The magnetization curve of the spin-(1, ½) XXZ bond-alternating chain with single-ion anisotropy

Each cell n ∈ ℤ has spins aₙ and bₙ of lengths 1 and ½ (ħ = 1), and

H = H₀ − h Sᶻ_total, with H₀ = Σₙ [−(aˣₙbˣₙ + aʸₙbʸₙ) − 1.5 aᶻₙbᶻₙ + bˣₙaˣₙ₊₁ + bʸₙaʸₙ₊₁ + 1.5 bᶻₙaᶻₙ₊₁ + (aᶻₙ)²].

Bound M, the ground state's Sᶻ per cell, for h ≥ 0.

Bounds on energies, M and h are rounded outwards (lower ones down, upper ones up). Widths come from the printed bounds.

Let e(h) be the ground-state energy per cell. At h = 1.6, the translates of

K = −(aˣ₁bˣ₁ + aʸ₁bʸ₁) − 1.5 aᶻ₁bᶻ₁ + bˣ₁aˣ₂ + bʸ₁aʸ₂ + 1.5 bᶻ₁aᶻ₂ + 0.9 (aᶻ₁)² + 0.1 (aᶻ₂)² − 0.6 aᶻ₁ − aᶻ₂ − 1.6 bᶻ₁

add up to H. The lowest sectors of K begin at −0.910 for total Sᶻ = −½ (5 states), −1.7012 for ½ (5), −1.673 for 3/2 (3) and −1.4 for 5/2 (1). So e(1.6) ≥ −1.702.

Below, L ≤ e comes in the same way from clusters of up to seven spins, with the best added operator that cancels between translates. These are separate certificates, which are not printed, and L(1.6) = −1.62 improves on the bound from K. A matrix-product state with ⟨H₀⟩ ≤ ε and magnetization m (both rounded safely) gives e ≤ U = ε − hm, rounded up. Reversing all spins shows that M ≥ 0 for h > 0. A ground state at h is a trial state at h′, so (h′ − h)M ≤ U(h) − L(h′), and the best h′ on each side gives the last column. A cluster certificate proves M = 1.5 for h > 2.001.

h | ε | m | U | L | proved M
0 | −0.9368 | 0 | −0.9368 | −0.953 | within ±0.17
0.2 | −0.9176 | 0.1911 | −0.9558 | −0.969 | 0.01 to 0.32
0.4 | −0.8419 | 0.4345 | −1.0157 | −1.0194 | 0.23 to 0.51
0.6 | −0.815 | 0.5 | −1.115 | −1.1185 | 0.478 to 0.505
0.8 | −0.815 | 0.5 | −1.215 | −1.2185 | 0.489 to 0.506
1 | −0.815 | 0.5 | −1.315 | −1.3185 | 0.492 to 0.509
1.2 | −0.815 | 0.5 | −1.415 | −1.4185 | 0.494 to 0.513
1.4 | −0.815 | 0.5 | −1.515 | −1.5185 | 0.495 to 0.525
1.6 | −0.6781 | 0.5862 | −1.616 | −1.62 | 0.49 to 0.81
1.8 | −0.091 | 0.9319 | −1.7684 | −1.7764 | 0.74 to 1.16
2 | 1.00001 | 1.5 | −1.99999 | −2.00001 | 1.11 to 1.5
2.2 | 1 | 1.5 | −2.3 | −2.3 | 1.5

The trial energy −0.815 − 0.5h exceeds L(0.4) by at most 0.0044 and L(1.6) by at most 0.005, so 0.5 − 0.0044/(h − 0.4) ≤ M ≤ 0.5 + 0.005/(1.6 − h) in between. For 0.8 ≤ h ≤ 1.2, this keeps M within 0.489 to 0.513, where 1/2 is 1/3 of saturation. The trial state at h = 0.6 has, averaged over n, ⟨aᶻₙ⟩ = 0.351, ⟨bᶻₙ⟩ = 0.149, ⟨aˣₙbˣₙ + aʸₙbʸₙ⟩ = 0.218, ⟨aᶻₙbᶻₙ⟩ = 0.083, ⟨bˣₙaˣₙ₊₁ + bʸₙaʸₙ₊₁⟩ = −0.621, ⟨bᶻₙaᶻₙ₊₁⟩ = −0.153 and ⟨(aᶻₙ)²⟩ = 0.378.

At h = 1, the rows 0.4 and 1.6 give (−1.0194 + 1.315)/0.6 ≤ M ≤ (−1.315 + 1.62)/0.6. That interval depends on the cluster (a run of sites in the order a₁, b₁, a₂, …) as follows. The row a₁b₁a₂ beats the −1.702 of K on the same cluster, because K has only simple weights and no other added operator.

best of up to three clusters of each length, by the sum of both L | L(0.4) | L(1.6) | M(1) | width, as a part of saturation | time
a₁b₁a₂ | −1.107 | −1.687 | 0.34 to 0.62 | 19% | 0.08 s
b₁…a₃ | −1.08 | −1.678 | 0.39 to 0.61 | 15% | 0.1 s
a₁…a₃ | −1.031 | −1.63 | 0.473 to 0.525 | 3.5% | 0.2 s
a₁…b₃ | −1.0253 | −1.6252 | 0.482 to 0.517 | 2.3% | 0.3 s
first table (up to 7 spins) | −1.0194 | −1.62 | 0.492 to 0.509 | 1.1% | 4 s

The rounded table can't prove an exactly flat plateau, but it limits how wide one can be. A state of magnetization M has ⟨H₀⟩ ≥ L + hM for every row of the first table. To be a ground state it must lie at or below every trial energy, which is possible only between the fields listed here for chosen values of M.

M | ⟨H₀⟩ ≥ | lowest h | highest h
0 | −0.953 | 0 | (−0.9176 + 0.953)/0.1911 ≤ 0.19
1/2 | −0.8185 | (−0.8185 + 0.8419)/(0.5 − 0.4345) ≥ 0.35 | (−0.6781 + 0.8185)/(0.5862 − 0.5) ≤ 1.63
1 | 0.0236 | (0.0236 + 0.6781)/(1 − 0.5862) ≥ 1.69 | (1 − 0.0236)/(1.5 − 1) ≤ 1.96